Temple and Schur bounds for Fe₃ as a sulfide-bridged triangle

Sites 1, 3 are Fe³⁺ (s = 5/2); site 2 is Fe²⁺ (s = 2). H = Σ J Sᵢ·Sⱼ over 3 bonds (model values, cm⁻¹):
J = 220 on 1–3
J = 170 on 1–2
J = 150 on 2–3
Bound E(S), the lowest energy of total spin S, and find the ground state's spin.

Bounds are rounded outwards (lower ones down, upper ones up), and the terms of Schur's sum are rounded up. Errors and differences come from the printed numbers.

With S(…) summing spins, H is H₀ = 220 S₁·S₃ + 150 S(1,3)·S₂ plus V = 20 S₁·S₂. If S(1,3) has spin a, H₀ has Kambe's levels ε = 35 a(a+1) + 75 S(S+1) − 2375. Also 20 S₁·S₂ ≥ −20×2×(5/2 + 1) = −140.

By Weyl, a sector's nth level is at least its nth ε − 140; ρ is this bound for n = 2. Its first Kambe state has ⟨H⟩ = η ≥ E, where each bond of V adds J × projection factors × the dot product of the groups it joins. V's squared elements w to other states follow from 6j symbols, and only nonzero ones are listed. Temple gives E ≥ η − Σw/(ρ − η) if η < ρ. The Schur complement gives E ≥ L if L < ρ and Σ w/(ε − 140 − L) ≤ η − L.

S = 1, 3 multiplets: a = 1 at ε = −2155, 2 at −2015, 3 at −1805.
  η = −2155 + 20×(1/2)×(−3) = −2185, and ρ = −2155.
  To a = 2 at −2015: w = 20²×24/5 = 1920
  Temple: E ≥ −2185 − 1920/30 ≥ −2249.0.
  Schur: L = −2216.4 works, as 1920/61.4 ≤ 31.271 ≤ 31.4.

S = 0, 1 multiplet: a = 2 at ε = −2165.
  η = −2165 + 20×(1/2)×(−6) = −2225, which is E.

Diagonalization certifies −2199.634 ≤ E(1) ≤ −2199.633. Errors from that upper end, relative to η − E ≈ −2185 + 2199.633 = 14.633, with Schur and Ritz keeping the lowest Kambe states exactly:
  Weyl: ≥ −2295 (652%)
  Temple: ≥ −2249.0 (337%)
  1 state: ≥ −2216.4 (115%), ≤ −2185 (100%)
  2 states: ≥ −2199.716 (0.57%), ≤ −2199.29 (2.3%)
With the true second level, about −2056.37, in place of ρ, Temple's formula would give −2185 − 1920/128.63 ≈ −2199.93, an error of 2.0%.

For other spins Weyl gives E(2) ≥ −2065 from a = 0, E(3) ≥ −1545 from a = 1, E(4) ≥ −805 from a = 2, and no less for the rest. So S = 0 is lowest, by between −2199.634 + 2225 = 25.366 and −2199.633 + 2225 = 25.367 cm⁻¹.